A spin-6 Bose gas with collision energies 6, 3, 2, 0, 9, 6, 3: bounds for all particle numbers

N bosons of spin f = 6 share one spatial mode, so each has 13 states. With n_F the number of pairs of total spin F = 0, 2, 4, 6, 8, 10, 12,
H = 6 n₀ + 3 n₂ + 2 n₄ + 9 n₈ + 6 n₁₀ + 3 n₁₂.
Bound the ground-state energy E_N for every N, and the energy per pair e = lim 2E_N/N².

Bounds are rounded outwards (lower ones down, upper ones up), and the certificate's constant and x_F terms down. Gaps and percentages come from the printed numbers, and pair fractions are rounded to sum to 1.

The energy per pair is linear in the fractions x_F of pairs with each F, and any condensate bounds it from above. In one Zeeman state the x_F are squared Clebsch–Gordan coefficients, and the energies are about 3 for |6⟩, 4.435 for |5⟩, 5.785 for |4⟩, 3.902 for |3⟩, 3.780 for |2⟩, 3.827 for |1⟩ and 4.055 for |0⟩. The lowest has x = (0, 0, 0, 0, 0, 0, 1). Among all superpositions of two Zeeman states, the following have the two lowest interior minima. The state √p |6⟩ + √(1 − p) |−5⟩ has at most 3 p² + (102/23) (1 − p)² + 4.0781 p(1 − p), which is at most 2.725 at p = 0.714. The state √p |6⟩ + √(1 − p) |−4⟩ has at most 3 p² + 5.7853 (1 − p)² + 4.1219 p(1 − p), which is at most 2.811 at p = 0.799. Varying all 13 amplitudes gives e ≤ 2.621, with x ≈ (0.005, 0.084, 0.211, 0.158, 0.039, 0.020, 0.483).

For k = 1, …, 12, the rank-k multipole's square, N + 2 Σ R_k(F) n_F with the 6j symbol R_k(F) = 13{6 6 F; 6 6 k}, isn't negative. So G_k = Σ R_k(F) x_F ≥ −1/(N − 1), which tends to 0. Minimizing over the x_F under such conditions bounds e from below. Start from e ≥ 0 at x₆ = 1, and each time impose the violated one that gains most. Only the closest runners-up are named, and bounds come from the unrounded minima.
1. G₄ = (47124 x₀ + 17136 x₂ − 17297 x₄ − 12600 x₆ + 16542 x₈ − 1584 x₁₀ + 9801 x₁₂)/47124 is −0.267 there. Imposing G₄ ≥ 0 gives e ≥ 1.265, at x₀ = 50/237 and x₆ = 187/237. In its place, G₁ (which was −0.50) would give 1.105, G₈ (which was −0.33) would give 0.971 and G₅ (which was −0.17) would give 0.560.
2. G₅ = (−5236 x₀ − 578 x₂ + 2320 x₄ − 903 x₆ − 930 x₈ + 1749 x₁₀ + 484 x₁₂)/5236 is −0.347 there. Imposing G₅ ≥ 0 gives e ≥ 1.779, at x₄ ≈ 0.035, x₆ ≈ 0.395 and x₁₂ ≈ 0.570. In its place, G₁ (which was −0.61) would give 1.559, G₈ (which was −0.051) would give 1.424 and G₇ (which was −0.27) would give 1.269.
3. G₈ = (49742 x₀ − 23902 x₂ + 17461 x₄ − 16485 x₆ + 18657 x₈ + 6193 x₁₀ + 121 x₁₂)/49742 is −0.117 there. Imposing G₈ ≥ 0 gives e ≥ 1.997, at x₀ ≈ 0.0543, x₄ ≈ 0.1590, x₆ ≈ 0.3356 and x₁₂ ≈ 0.4511. In its place, G₇ (which was −0.027) would give 1.792.
4. G₉ = (−9044 x₀ + 4522 x₂ − 3192 x₄ + 1505 x₆ + 2762 x₈ + 349 x₁₀ + 4 x₁₂)/9044 is −0.0544 there. Imposing G₉ ≥ 0 gives e ≥ 2.416, at x₀ ≈ 0.0296, x₄ ≈ 0.1445, x₆ ≈ 0.3363, x₈ ≈ 0.0802 and x₁₂ ≈ 0.4094. In its place, G₇ (which was −0.086) would give 2.261.
5. G₇ = (−106590 x₀ + 36822 x₂ − 6935 x₄ − 8145 x₆ + 8145 x₈ + 29425 x₁₀ + 1089 x₁₂)/106590 is −0.0544 there. Imposing G₇ ≥ 0 gives e ≥ 2.446, at x₂ ≈ 0.063, x₄ ≈ 0.224, x₆ ≈ 0.201, x₈ ≈ 0.045 and x₁₂ ≈ 0.467.
All 12 now hold. As Σ x_F = 1,
6 x₀ + 3 x₂ + 2 x₄ + 9 x₈ + 6 x₁₀ + 3 x₁₂ ≥ 2.4459 + 2.51 G₄ + 8.94 G₈ + 7.43 G₉ + 0.643 G₇ + 0.1771 x₀ + 2.0611 x₁₀,
so for every N, 2.4459 N(N − 1) − 19.523 N ≤ 2E_N ≤ 2.621 N(N − 1). This certificate is rounded. The unrounded one, which isn't printed, proves the stronger 2.446.

Unrounded, the best condensate has, for k ≤ 8, G₁ ≈ 0.092, G₂ ≈ 0.40, G₃ ≈ 0.22, G₄ ≈ 0.028, G₅ ≈ 0.097, G₆ ≈ 0.0069, G₇ ≈ 0.012, G₈ ≈ 0.0044. With its energy rounded up to 2.621, the excess of 0.1751 over 2.4459 comes from the certificate's terms (multiplier times value in the unrounded state), led by 2.51·0.0285 for G₄ (41%), 2.0611·0.0199 for x₁₀ (23%), 8.94·0.00439 for G₈ (22%), 7.43·0.00188 for G₉ (8%) and 0.643·0.0118 for G₇ (4%). The other 2% is rounding and smaller terms.

Any q of the bosons have at least the q-particle ground energy, so that energy per pair also bounds e. It can be taken for the plain H, or after subtracting the best multiples of the G_k.
q | levels | e ≥, plain | e ≥, with G_k | gap | time
2 | 7 | 0.000 | 2.446 | 10% | 2 ms
3 | 25 | 0.000 | 2.446 | 10% | 0.2 s
4 | 86 | 1.636 | 2.447 | 10% | 0.5 s
6 | 676 | 1.994 | 2.451 | 10% | 3 s
Gaps are shares of 393/91 − 2.621, the gain over the mean pair energy. So 2.451 ≤ e ≤ 2.621, with the lower bound from the row q = 6, whose own certificate isn't printed. With the energy capped at that upper bound, the linear program proves that the optimal condensate has x₀ ≤ 0.029 and a spin per boson, √(42 G₁), of at most 3.84.

At finite N, the bounds on E_N are:
N | ≥ (same certificate) | ≥ (linear program at this N) | ≤ (diagonalization) | ≤ (condensate)
4 | −24.4 | 2.2 | 9.9 | 15.8
5 | −24.4 | 6.2 | 19.8 | 26.3
6 | −21.9 | 12.9 | 30.0 | 39.4
8 | −9.7 | 31.8 | 65.9 | 73.4
9 | 0.1 | 44.6 | 86.2 | 94.4